Ground state of a quantum tree with three Dirichlet ends

The wires are EG of length 1; AB, AC, AD, DF, GH, EO of length 2; BE, GI, BO, DO of length 4. On each, the Hamiltonian is −d²/dx². At an end marked O, ψ = 0. At the vertices A to I, ψ is continuous and its outgoing slopes add up to zero. Bound the lowest level λ₁.

Bounds are rounded outwards (lower ones down, upper ones up), and the tabulated energies are rounded up. Gaps come from the printed bounds.

The total length is 29, and cutting AC, DF, EG, GH or GI would isolate a part from O, so rearrangement onto an interval with one free end gives λ₁ ≥ π²/3364 ≥ 0.00293.

The torsion function w solves −w″ = 1. Its vertex values, named after the vertices, obey Σ(own − neighbour's)/ℓ = Σℓ/2, summed over a vertex's wires, of lengths ℓ:

3A − B − C − D = 6
−2A + 4B − E = 20
−A + C = 2
−2A + 5D − 2F = 16
−B + 7E − 4G = 14
−D + F = 2
−4E + 7G − 2H − I = 14
−G + H = 2
−G + I = 8

So (A, B, C, D, E, F, G, H, I) = (784, 664, 836, 696, 568, 748, 737, 789, 945)/26.

wire | ℓ | w, with x from the first end | maximum | ∫w | ∫w²
AB | 2 | 392/13 − 17x/13 − x²/2 | 392/13 at A | 2198/39 | 1592
AC | 2 | 392/13 + 2x − x²/2 | 418/13 at C | 2456/39 | 1984
AD | 2 | 392/13 − 9x/13 − x²/2 | 392/13 at A | 2246/39 | 1660
BE | 4 | 332/13 + 14x/13 − x²/2 | 26.12 at x = 14/13 | 3904/39 | 2511
DF | 2 | 348/13 + 2x − x²/2 | 374/13 at F | 2192/39 | 1580
EG | 1 | 284/13 + 7x − x²/2 | 737/26 at G | 982/39 | 638
GH | 2 | 737/26 + 2x − x²/2 | 789/26 at H | 2315/39 | 1762
GI | 4 | 737/26 + 4x − x²/2 | 945/26 at I | 5254/39 | 4560
BO | 4 | 332/13 − 57x/13 − x²/2 | 332/13 at B | 2200/39 | 1014
DO | 4 | 348/13 − 61x/13 − x²/2 | 348/13 at D | 2296/39 | 1107
EO | 2 | 284/13 − 129x/13 − x²/2 | 284/13 at E | 878/39 | 333

For a positive function, the least value of −w″/w is a lower bound (Barta), so λ₁ ≥ 1/max w ≥ 0.02751. As a trial state, w gives λ₁ ≤ ∫w/∫w² ≈ 690.3/18741, at most 0.03684.

Grounding one more vertex (ψ = 0 there) gives a lowest level of at most λ₂. The new torsion function peaks at 679/22 for A, 167/6 for B, 33.08 for C, 33 for D, 128/5 for E, 34.36 for F, 27 for G, 29.07 for H and 503/17 for I. With E grounded it has A = 118/5, B = 84/5, C = 128/5, D = 112/5, F = 122/5, G = 13/2, H = 17/2, I = 29/2 and peaks at C, so Barta gives λ₂ ≥ 0.0390.

The energy of w is 690.3/18741 ≈ 0.03683, and its variance is 29/18741 − 0.03683² ≈ 0.000191. Temple's bound is 0.03683 − 0.000191/(0.039 − 0.03683), which leaves nothing. Each further step solves −v″ = w and replaces w by v. The table gives its energy and variance, and Temple's bound both with λ₂ ≥ 0.039 and with λ₂ ≥ 0.0574, which an exact count of levels proves.

step | upper | variance | lower, with 0.039 | with 0.0574 | smaller gap/upper | time so far
1 | 0.03684 | 0.000191 | no bound | 0.02755 | 25% | <1 ms
2 | 0.036372 | 3.73×10⁻⁶ | 0.03495 | 0.03619 | 0.50% | 2 ms
3 | 0.036286 | 1.17×10⁻⁶ | 0.035854 | 0.036230 | 0.15% | 3 ms
4 | 0.036253 | 4.6×10⁻⁷ | 0.036085 | 0.036231 | 0.061% | 5 ms